Replacing the long-range repulsion in an 11-dot piece of the triangular lattice by a short-range lower bound

The dots, with one orbital each, lie on a triangular grid:

 1   2
   3   4   5
 6       7   8   9
  10          11

The 15 nearest-neighbour bonds are 1–2–3–4–5, 7–8–9, 1–3, 2–4, 3–6, 4–7, 5–7, 5–8, 6–10, 8–11 and 9–11. The Hamiltonian is H = −t Σ hᵢⱼ + U Σ nᵢ↑nᵢ↓ + Σ Vᵢⱼnᵢnⱼ, where hᵢⱼ = Σσ (c†ᵢσ cⱼσ + h.c.) hops along a bond. Here t = 1 and U = 4, so energies are in units of t. The last sum has each pair of dots once. At r spacings apart, Vᵢⱼ is 1/r rounded to 0.01.

E₀ is the lowest energy of this finite extended Hubbard model with four electrons. How much of the repulsion can a short-range model keep, while staying below it as an operator?

Bounds are rounded outwards (lower ones down, upper ones up), and the uniform repulsion W is rounded down. Errors come from the printed numbers.

Up to one-body terms the repulsion is ½Σᵢⱼ Vᵢⱼnᵢnⱼ, with Vᵢᵢ = U. Some of its rows are:
dot 1: 4.00, 1.00, 1.00, 0.58, 0.38, 0.58, 0.38, 0.29, 0.23, 0.38, 0.23
dot 2: 1.00, 4.00, 1.00, 1.00, 0.58, 0.50, 0.50, 0.38, 0.29, 0.38, 0.28
dot 3: 1.00, 1.00, 4.00, 1.00, 0.50, 1.00, 0.58, 0.38, 0.28, 0.58, 0.29
dot 4: 0.58, 1.00, 1.00, 4.00, 1.00, 0.58, 1.00, 0.58, 0.38, 0.50, 0.38
dot 5: 0.38, 0.58, 0.50, 1.00, 4.00, 0.38, 1.00, 1.00, 0.58, 0.38, 0.50
dot 6: 0.58, 0.50, 1.00, 0.58, 0.38, 4.00, 0.50, 0.33, 0.25, 1.00, 0.28

Put xᵢ = nᵢ − ρᵢ, with ρ = (0.36, 0.43, 0.53, 0.36, 0.34, 0.26, 0.33, 0.54, 0.38, 0.09, 0.38) rounded from the density of H's numerical ground state, so that Σxᵢ = 0; all eigenvalues below are on such neutral vectors. If V − W is positive semidefinite on them, dropping ½x·(V − W)x can only lower the energy. This is Onsager's argument, and it leaves the repulsion W and a one-body potential. The simpler model's ground state, tried in the full H, also gives an upper bound. A uniform on-site W can be as large as V's least eigenvalue, 2.614, whose charge pattern is (0.24, −0.19, −0.41, 0.59, −0.31, 0.19, −0.29, 0.41, −0.09, −0.04, −0.09). With W = 2.61, the dropped term's mean in H's numerical ground state is spread over V's eigenvectors as follows.

eigenvalue v | ⟨x²⟩ along it | ½(v − 2.61)⟨x²⟩
2.614 | 0.3793 | 0.001
2.744 | 0.3495 | 0.023
2.834 | 0.3867 | 0.043
2.922 | 0.3315 | 0.052
3.069 | 0.3283 | 0.075
3.114 | 0.2623 | 0.066
3.177 | 0.3087 | 0.088
4.021 | 0.2122 | 0.150
4.260 | 0.1658 | 0.137
5.455 | 0.0709 | 0.101

A small semidefinite program then chooses, for each of three ranges, a W that is positive semidefinite on neutral vectors and makes that mean nearly least, and V − W ⪰ 0 is checked exactly after rounding. The longest-ranged W is not shown. The table has each entry where some W isn't 0.

dot or pair | V | W on-site | W up to one bond
1 | 4.00 | 2.84 | 3.32
2 | 4.00 | 2.87 | 3.42
3 | 4.00 | 2.65 | 3.19
4 | 4.00 | 2.29 | 3.19
5 | 4.00 | 2.82 | 3.00
6 | 4.00 | 2.68 | 3.39
7 | 4.00 | 2.77 | 3.12
8 | 4.00 | 2.61 | 3.31
9 | 4.00 | 2.96 | 3.58
10 | 4.00 | 2.87 | 3.42
11 | 4.00 | 2.94 | 3.54
1–2 | 1.00 | 0 | 0.47
1–3 | 1.00 | 0 | 0.36
2–3 | 1.00 | 0 | 0.38
2–4 | 1.00 | 0 | 0.38
3–4 | 1.00 | 0 | 0.29
3–6 | 1.00 | 0 | 0.33
4–5 | 1.00 | 0 | 0.29
4–7 | 1.00 | 0 | 0.31
5–7 | 1.00 | 0 | 0.25
5–8 | 1.00 | 0 | 0.27
6–10 | 1.00 | 0 | 0.49
7–8 | 1.00 | 0 | 0.29
8–9 | 1.00 | 0 | 0.52
8–11 | 1.00 | 0 | 0.50
9–11 | 1.00 | 0 | 0.63

Each interacting model's energy is certified by Cholesky factorization in every spin sector, in about 0.8 s. The best determinant found, which breaks spin symmetry with |n↑ − n↓| up to 0.13, gives −6.251, which is 0.400 above the last row's upper bound. Errors are measured from that bound, as shares of this correlation energy.

W | largest eigenvalue of V − W | dropped term's mean in H's state | Σ⟨nᵢ↑nᵢ↓⟩ in the simpler model | E₀ ≥ | E₀ ≤ | lower bound's error
none (Hartree) | 5.46 | 4.383 | 0.39 | −11.483 | −5.496 | 1208%
uniform on-site | 2.85 | 0.736 | 0.21 | −7.422 | −6.609 | 193%
on-site | 2.67 | 0.553 | 0.21 | −7.234 | −6.615 | 146%
up to one bond | 1.13 | 0.163 | 0.20 | −6.818 | −6.648 | 42%
up to two bonds | 0.31 | 0.057 | 0.20 | −6.710 | −6.651 | 15%
all of V | 0.00 | 0.000 | 0.20 | −6.652 | −6.651 | –

Cutting V off in the fluctuations x, while keeping the one-body potential, isn't safe. Taking U alone or U and the bonds' Vᵢⱼ as W leaves least eigenvalues of −1.39 and −1.49 in V − W, and gives energies of about −5.473 and −6.484, both above E₀.